Proving the ground-state spin of a seven-site cluster with 11 bonds as a site energy varies

The seven sites have one orbital each, and the 11 bonds are 1–2–3–4–5, 1–4, 2–4, 2–5, 2–6, 2–7, 4–6 and 4–7. The Hamiltonian is H = −t Σ hᵢⱼ + U Σ nᵢ↑nᵢ↓ + V Σ (nᵢ − 1)(nⱼ − 1), where hᵢⱼ = Σσ (c†ᵢσ cⱼσ + h.c.) hops along a bond. Here t = −1, U = 8 and V = 2 on the bonds, so energies are in units of |t|.

Let H(λ) be this Hamiltonian with the energy of sites 2 and 4 lowered by λ. E(S) is the finite model's lowest energy with seven electrons and total spin S. Which spin is lowest at each point of 1.5 ≤ λ ≤ 4?

Lower bounds are rounded down, intervals where the spin is proved are rounded inwards, and those that contain a crossing outwards. Percentages come from the printed intervals.

Values on a grid prove nothing in between, but each E is a minimum of functions linear in λ, and so is concave. It therefore lies above the chord through any two lower bounds, between their points, and below the straight line ⟨H(λ)⟩ of any one trial state, whose slope is that state's occupation of the shifted sites, with a minus sign. The lower bounds below come from verified Cholesky factorizations (the numbers of multiplets are 784 for S = 1/2 and 392 for S = 3/2; 1.4 s in all), and the lines from the lowest state at each point, rounded upwards.

λ | E(1/2) ≥ | line above E(1/2) | E(3/2) ≥ | line above E(3/2) | other spins ≥
1.5 | −5.7299 | −2.1375 − 2.3948λ | −6.0435 | −2.9983 − 2.03λ | −5.4524
2.26 | −7.5973 | −1.8937 − 2.5236λ | −7.6039 | −2.9109 − 2.0765λ | −7.0164
2.4 | −7.9524 | −1.832 − 2.5501λ | −7.8952 | −2.8906 − 2.0852λ | −7.3088
3 | −9.5185 | −1.5026 − 2.6719λ | −9.3071 | −1.3456 − 2.6538λ | −8.5772
4 | −12.2993 | −0.7352 − 2.891λ | −12.0893 | −0.4413 − 2.9119λ | −10.8554

The lines above E(1/2) from λ = 3 and 4 meet at λ ≈ 3.50251, at a height of −10.8610. The nearest rival chord, under E(3/2), is at −10.7052 there and clears both ends too, so S = 1/2 on that whole interval. Between λ = 2.26 and 2.4, the chord under E(1/2) minus the line −2.9109 − 2.0765λ above E(3/2) goes from 0.00649 to −0.0579, which gives S = 3/2 from 2.26 up to 2.2741. Between λ = 2.4 and 2.26, the chord under E(3/2) minus the line −1.832 − 2.5501λ above E(1/2) goes from 0.05704 to −0.008674, which gives S = 1/2 from 2.4 down to 2.279. The points were chosen one at a time, each near the middle of a long stretch that was still open. Using every interval's chords and the lines from its two ends, they decide this much:

point added | proved | share of the range left open
1.5 and 4 | S = 3/2 on (1.5, 2.02); S = 1/2 on (3.56, 4) | 62%
3 | S = 3/2 on (1.5, 2.13); S = 1/2 on (2.58, 4) | 18%
2.4 | S = 3/2 on (1.5, 2.25); S = 1/2 on (2.29, 4) | 1.6%
2.26 | S = 3/2 on (1.5, 2.2741); S = 1/2 on (2.2755, 4) | 0.056%

The quartet and the doublet cross somewhere in 2.2741 ≤ λ ≤ 2.2755. At λ = 2.26 their lines' slopes are −2.0765 and −2.5236, so raising λ favours the doublet.